Lower bounds from spin-reflection positivity for a complete bipartite graph of 3 and 5 sites in the extended Hubbard model

The eight sites have one orbital each, and the 15 bonds are 3–4, 1–4, 1–5, 1–6, 1–7, 1–8, 2–4, 2–5, 2–6, 2–7, 2–8, 3–5, 3–6, 3–7 and 3–8. The Hamiltonian is H = −t Σ hᵢⱼ + U Σ nᵢ↑nᵢ↓ + V Σ (nᵢ − 1)(nⱼ − 1), where hᵢⱼ = Σσ (c†ᵢσ cⱼσ + h.c.) hops along a bond. Here t = 1, U = 8 and V = 2 on the bonds, so energies are in units of t.

E(M) is the lowest energy of this finite lattice model with eight electrons and Sᶻ = M, that is, with total spin at least M. We certify these energies and the spin gap.

Bounds are rounded outwards (lower ones down, upper ones up), unless marked ≈. Differences and percentages come from the printed numbers.

Sites 4, 5, 6, 7 and 8 form one sublattice, against three in the other, and we start from half the difference, M = 1. Exchange particles and holes for the down spins, with a sign on one sublattice. A state becomes a 56×56 matrix W, indexed by the occupations a of five up electrons and b of five down holes. H acts as L(W) = TW + WT + D∘W, where T is the spinless hopping, ∘ multiplies entries, and D(a, b) = ½Σᵢⱼ Vᵢⱼ(aᵢ − bᵢ)(aⱼ − bⱼ) with Vᵢᵢ = 8. Moving one electron from site 1 to 4 costs D = 8 − 2 = 6. The matrix V has no eigenvalue below 0.25, so the cross term −a·Vb is minus a Gram matrix.

Replacing a Hermitian W by |W| can't raise that term and changes no other, so some lowest state has W₀ ⪰ 0 (Lieb). If W ≻ 0 and L(W) ⪰ eW, then E(1) tr(W₀W) = tr(W₀L(W)) ≥ e tr(W₀W). This matrix form of Barta's bound needs only 56×56 factorizations for 3,136 amplitudes. The one-electron levels are ±3.873 and 0 (six times). W = 1 has L(W) = 2T, so the lowest five give e ≈ 2×(−3.873) = −7.746. The best determinant found gives −3.80806 and a converged Lanczos vector −4.10189. Errors below are measured from the latter, as shares of the correlation energy between the two, 0.29383.

The matrix exp(−βT) is a projected spin-density-wave state, and multiplying its entries by exp(−gD), a Jastrow factor, keeps it positive. With tr W² = 1 and δ = 10⁻⁷ added to the diagonal, the largest e and the Rayleigh quotient bracket E(1) (a dash is below −100):

β | g = 0 | g = 0.05 | g = 0.1 | g = 0.2 | g = 0.3
0.15 | [−5.3, −3.32] | [−5.9, −2.7] | [−6.4, −2.1] | [−7.0, −1.3] | [−7.3, −0.7]
0.3 | [−9.3, −3.88] | [−4.92, −3.81] | [−5.6, −3.35] | [−6.6, −2.2] | [−7.1, −1.3]
0.4 | [−20, −3.57] | [−6.1, −3.95] | [−5.4, −3.70] | [−6.6, −2.6] | [−7.1, −1.5]
0.7 | [–, −2.5] | [−18, −3.74] | [−5.8, −3.96] | [−6.8, −3.13] | [−7.2, −2.0]
1.5 | [–, −1.8] | [−27, −3.47] | [−7.7, −3.95] | [−7.0, −3.34] | [−7.4, −2.1]
3 | [–, −1.8] | [−28, −3.45] | [−7.8, −3.95] | [−7.0, −3.35] | [−7.4, −2.2]

The best lower bound here, at β = 0.3 and g = 0.05, errs by 278%, and the best upper bound, at β = 0.7 and g = 0.1, by 48%. Lanczos vectors grown from W = 1 needn't be positive, so δ is tuned for their lower bounds.

steps | least eigenvalue of W | δ | E(1) ≥ | error | E(1) ≤ | error
4 | 0.03 | 0.01 | −4.78 | 231% | −3.963 | 47%
8 | 0.02 | 0.01 | −4.47 | 125% | −4.067 | 12%

After 12 Lanczos steps, W's eigenvalues begin 0.752, 0.178, 0.178, 0.178 and 0.178. With δ = 10⁻⁷ it proves −4.10190 ≤ E(1) ≤ −4.10189, in <0.01 s. Other sectors go the same way.

M | size of W | free electrons | E(M) ≥ | E(M) ≤ | E(M) − E(M − 1)
0 | 70 | −7.746 | −4.1019 | −4.1018 | –
1 | 56 | −7.746 | −4.1019 | −4.1018 | [−0.0001, 0.0001]
2 | 28 | −7.746 | −3.7584 | −3.7583 | [0.3434, 0.3436]
3 | 8 | −7.746 | −3.1084 | −3.1083 | [0.6499, 0.6501]
4 | 1 | 0.000 | 0.0000 | 0.0000 | [3.1083, 3.1084]

So E(1) belongs to a triplet, no state lies more than 0.0001 below it, and the lowest state of higher spin is 0.3434 to 0.3436 above it, against 0.000 for free electrons.